Ground-state bootstrap of coupled anharmonic modes

On the whole of ℝ³, with ħ = 1, H = ½(p_x² + p_y² + p_z²) + V and
  V = −x² + 0.5x⁴ + 2y² + y⁴ + 2z² + 0.1z⁴ − 0.1x²yz + 0.1yz².
Bound the ground energy E₀ on both sides.

Bounds, including derived ones, are rounded outwards (lower ones down, upper ones up). Widths, growth factors and percentages come from the printed numbers, and keep two significant digits.

The ground state is invariant under x → −x. The partial derivatives of V are
  V_x = 2x³ − 0.2xyz − 2x
  V_y = −0.1x²z + 4y³ + 0.1z² + 4y
  V_z = −0.1x²y + 0.4z³ + 0.2yz + 4z
Stationarity, ⟨[H, O]⟩ = 0, gives
  O = xp_x: ⟨p_x²⟩ = 2⟨x⁴⟩ − 0.2⟨x²yz⟩ − 2⟨x²⟩
  O = yp_y: ⟨p_y²⟩ = −0.1⟨x²yz⟩ + 4⟨y⁴⟩ + 0.1⟨yz²⟩ + 4⟨y²⟩
  O = zp_z: ⟨p_z²⟩ = −0.1⟨x²yz⟩ + 0.4⟨z⁴⟩ + 0.2⟨yz²⟩ + 4⟨z²⟩
  O = p_y: −0.1⟨x²z⟩ + 4⟨y³⟩ + 0.1⟨z²⟩ + 4⟨y⟩ = 0
  O = p_z: −0.1⟨x²y⟩ + 0.4⟨z³⟩ + 0.2⟨yz⟩ + 4⟨z⟩ = 0
So E₀ = ⟨ε⟩, with ε = 1.5x⁴ − 0.3x²yz + 3y⁴ + 0.3z⁴ + 0.25yz² − 2x² + 4y² + 4z².

Every state has ⟨O†O⟩ ≥ 0, and the ground state also has ⟨O†[H, O]⟩ ≥ 0, as O cannot lower its energy. For O = ∂_x + W, with a polynomial W, these are ⟨P⟩ ≥ 0 and ⟨N⟩ ≥ 0, where
  P = xV_x + W² − W_x, N = ½V_xx − 2WV_x + 0.5|∇W|², and likewise in the other variables.

From below:
  O = ∂_x + 0.5x: P₁ = 2x⁴ − 0.2x²yz − 1.75x² − 0.5
  O = ∂_y + 2.2y: P₂ = −0.1x²yz + 4y⁴ + 0.1yz² + 8.84y² − 2.2
  O = ∂_z + 2z: P₃ = −0.1x²yz + 0.4z⁴ + 0.2yz² + 8z² − 2
  ε − 0.5P₁ − 0.5P₂ − 0.5P₃ = 0.5x⁴ − 0.1x²yz + y⁴ + 0.1z⁴ + 0.1yz² − 1.125x² − 0.42y² + 2.35
This equals 1.61 + vᵀGv, where the positive pivots of G's Gaussian elimination show that it is a sum of squares:
  v = (z², yz, y², x², y, 1), G = [0.1, 0, −0.09, 0, 0.05, 0; 0, 0.18, 0, −0.05, 0, 0; −0.09, 0, 1, 0, 0, −0.24; 0, −0.05, 0, 0.5, 0, −0.5625; 0.05, 0, 0, 0, 0.06, 0; 0, 0, −0.24, −0.5625, 0, 0.74], pivots ≈ 0.10, 0.18, 0.92, 0.49, 0.033, 0.022
Hence E₀ ≥ 1.61.

From above:
  O = ∂_x + 2.2x: N₄ = −8.8x⁴ + 0.88x²yz + 11.8x² − 0.1yz + 1.42
  O = ∂_y + 2.7y: N₅ = 0.54x²yz − 21.6y⁴ − 0.54yz² − 15.6y² + 5.645
  O = ∂_z + 2.1z: N₆ = 0.42x²yz − 1.68z⁴ − 0.84yz² − 16.2z² + 0.1y + 4.205
  −ε − 0.173N₄ − 0.208N₅ − 0.246N₆ + 0.004V_y − 0.003V_z = 0.0224x⁴ − 0.06788x²yz + 1.4928y⁴ + 0.11328z⁴ + 0.0003x²y − 0.0004x²z + 0.016y³ + 0.06896yz² − 0.0012z³ − 0.0414x² − 0.7552y² + 0.0167yz − 0.0144z² − 0.0086y − 0.012z − 2.45425
This equals −2.6 + vᵀGv:
  v = (z², yz, y², x², z, y, 1), G = [0.11328, 0, −0.06, 0, −0.0006, 0.016, −0.016; 0, 0.12, 0, −0.03394, 0.01848, −0.011, 0.02; −0.06, 0, 1.4928, 0, 0.011, 0.008, −0.39; 0, −0.03394, 0, 0.0224, −0.0002, 0.00015, −0.0207; −0.0006, 0.01848, 0.011, −0.0002, 0.0176, −0.01165, −0.006; 0.016, −0.011, 0.008, 0.00015, −0.01165, 0.0248, −0.0043; −0.016, 0.02, −0.39, −0.0207, −0.006, −0.0043, 0.14575], pivots ≈ 0.11, 0.12, 1.5, 0.013, 0.013, 0.015, 0.014
Hence E₀ ≤ 2.6.

Give weight 1 to x, y and z and weight 2 to each momentum. Both conditions, for all O up to a total weight, and stationarity, for products of two such O, form a semidefinite program in the moments. Its least and greatest ⟨H⟩ bound E₀, and its duals are checked exactly. The width between the bounds is relative to the zero-point energy, E₀ − min V ≈ 2.73.

constraints | free moments | lower | upper | width | seconds
⟨V⟩ with position moments only | 21 | −0.5001 | none | — | 0.01
weight 2, without ⟨O†[H, O]⟩ ≥ 0 | 18 | 1.68 | none | — | 0.03
weight 2 (13 operators) | 28 | 1.68 | 2.57 | 0.33 | 0.04
weight 3 (32 operators) | 78 | 2.213 | 2.37 | 0.058 | 0.3
weight 4 (71 operators) | 149 | 2.22851 | 2.244 | 0.0057 | 5
weight 5 (140 operators) | 297 | 2.2286415 | 2.22875 | 4.0×10⁻⁵ | 76

Trial states give E₀ ≤ 2.22875 (Hartree product) and E₀ ≤ 2.2286428 (24 oscillator states a variable).

With constraints left out at weight 3, each bound's distance from the opposite end of the best interval, [2.2286415, 2.2286428], grows by the factor in brackets:

restriction | lower | upper
no O above weight 2 mixes variables | 2.162 (×4.3) | 2.37 (×1.0)
no O above weight 2 mixes three variables | 2.213 (×1.0) | 2.37 (×1.0)
⟨O†O⟩ only without momenta | 0.62 (×100) | 2.56 (×2.3)
⟨O†[H, O]⟩ ≥ 0 only to weight 2, stationarity kept | 1.68 (×35) | 2.57 (×2.4)
no O of weight 3 acts on z | 2.175 (×3.4) | 2.38 (×1.1)

The same constraints bound other means. The further columns are uncertified.

mean of | certified at weight 3 | a loose optimum at weight 2, without ⟨O†[H, O]⟩ ≥ 0 | Hartree product state
y | [−0.0050, −0.0027] | −0.0037 | −0.0039
z | [−0.00031, 0.00008] | −0.00023 | 0 within 10⁻⁴
x² | [0.50, 0.76] | 1.103 | 0.60
y² | [0.1980, 0.2003] | 0.23 | 0.20
z² | [0.24145, 0.24167] | 0.25 | 0.24
x²y² | [0.099, 0.161] | 0.25 | 0.12
yz | [0.00097, 0.00184] | 0.0029 | 0 within 10⁻⁴
x²z² | [0.120, 0.185] | 0.27 | 0.15
x⁴ | [0.75, 1.13] | 1.217 | 0.85

The loose optimum has ⟨x⁴⟩/⟨x²⟩² = 1.00, as if |x| took a single value, while the true ratio is in [1.2, 4.6]. The variance of y is at least 0.197, so the dipole sum rule makes its polarizability at least 4 × 0.197² ≥ 0.155. A Gaussian with variances 0.5, 0.2 and 0.24 gives E₀ ≤ 2.2882, above the best upper bound by 2.2% of the zero-point energy.